Random isotopes in a harmonic chain of linked squares: the zero-point energy

Atoms of mass 1 on the infinite chain of linked squares (rings ABAB, each joined to the next by a link between A sites) have one displacement x each. An A site (1/2 of all) has 2 ring bonds and 1 link bond, and a B site has 2 ring bonds. A bond costs ½K(x_i − x_j)², with K = 4 (ring) and 1 (link), and each site has a tether 8x². Independently, with probability 1/4, each B atom has its mass multiplied by 2.
Bound the quantum ground-state energy per atom, e, with ħ = 1.

Bounds and ranges, including those in percent, are rounded outwards (lower ends down, upper ends up). Gaps and other percentages come from the printed bounds.

Let ξ = 1 or 1/2 be the factor on a B atom's inverse mass, so that ξ_k = ⟨ξᵏ⟩ = 7/8, 13/16, 25/32, 49/64. With D the force-constant matrix in mass-weighted coordinates, e = ½ tr √D per atom. This is 2.4573966 to 2.4573967 if every ξ = 1, and 2.1016374 to 2.1016375 if every ξ = 1/2. It is jointly concave in the ξ's and, as a trace norm, jointly convex in their square roots. By Jensen's inequality, the uniform crystal with ξ = 7/8 gives e ≤ 2.378872, and that with ξ = 0.8589 ≤ ⟨√ξ⟩² gives e ≥ 2.368363. With Φ the force constants, D has the spectrum of D′ = √Φ M⁻¹ √Φ, which is linear in the ξ's. Raising one ξ lowers D′^(−1/2), and with it the slope of e in any other, so e is also concave in the probability. Two pure domains thus give e ≥ 3/4 × 2.4573966 + 1/4 × 2.1016374 ≥ 2.368456.

At most μ₀ = 1 mode per atom can have ω > 0. The moments μ_k = tr Dᵏ per atom are sums over closed walks on the atoms. Staying has the weight 25/m on A and 24/m on B, and stepping along a bond −K/m. Using one B atom j times brings a factor ξ_j:
μ₁ = 25/2 + 12ξ₁ = 23
μ₂ = 313 + 32ξ₁ + 288ξ₂ = 575
μ₃ = 7850 + 1200ξ₁ + 1152ξ₂ + 6912ξ₃ = 15236
μ₄ = 197188 + 40064ξ₁ + 39424ξ₂ + 1024ξ₁² + 36864ξ₃ + 165888ξ₄ = 420868

Now 2e sums ω over the modes, and μ_k sums ω²ᵏ. By Hölder's inequality, e ≤ ½√(μ₀μ₁) ≤ 2.3980 and e ≥ ½√(μ₁³/μ₂) ≥ 2.2999. Polynomials that are nonnegative for ω ≥ 0 and have no odd power beyond ω, summed over the modes, do better:
(ω − 4)²(ω − 5)²(ω² + 18ω + 101) = ω⁶ − 102ω⁴ + 6141ω² − 29160ω + 40400 ≥ 0, so 58320e ≤ 40400μ₀ + 6141μ₁ − 102μ₂ + μ₃, or e ≤ 2.3702.
ω(ω − 5)⁴(ω³ + 20ω² + 145ω + 400) = ω⁸ − 105ω⁶ + 4375ω⁴ − 109375ω² + 250000ω ≥ 0, so 500000e ≥ 109375μ₁ − 4375μ₂ + 105μ₃ − μ₄, or e ≥ 2.3578.

Such polynomials with n double roots need the moments up to μ_2n, and the best roots are Gauss nodes. The moments are exact, from an expansion in the fluctuations of ξ with the listed number of terms.
n | μ_2n/μ_(2n−1) | terms | e ≥ | e ≤ | gap/upper bound | seconds from n − 1 to n
2 | 27.6 | 87 | 2.3618 | 2.3697 | 0.33% | 0.004
3 | 29.2 | 188 | 2.36800 | 2.36851 | 0.022% | 0.004
4 | 30.2 | 381 | 2.368436 | 2.368460 | 0.0010% | 0.005
5 | 30.9 | 727 | 2.368456 | 2.368459 | 0.00013% | 0.007
In all, 2.368456 ≤ e ≤ 2.368459.

The random mixture lies at most 0.000093% above two pure domains. At other probabilities, with n = 15:
probability | μ₁ | μ₂ | e ≥ | e ≤ | excess over domains
0.1 | 23.9 | 609.8 | 2.421821 | 2.421822 | 0.000009% to 0.000055%
0.5 | 21.5 | 517 | 2.279518 | 2.279519 | 0.00003% to 0.00009%
0.75 | 20 | 459 | 2.190578 | 2.190579 | 0.00003% to 0.00009%
0.9 | 19.1 | 424.2 | 2.137213 | 2.137214 | at most 0.000032%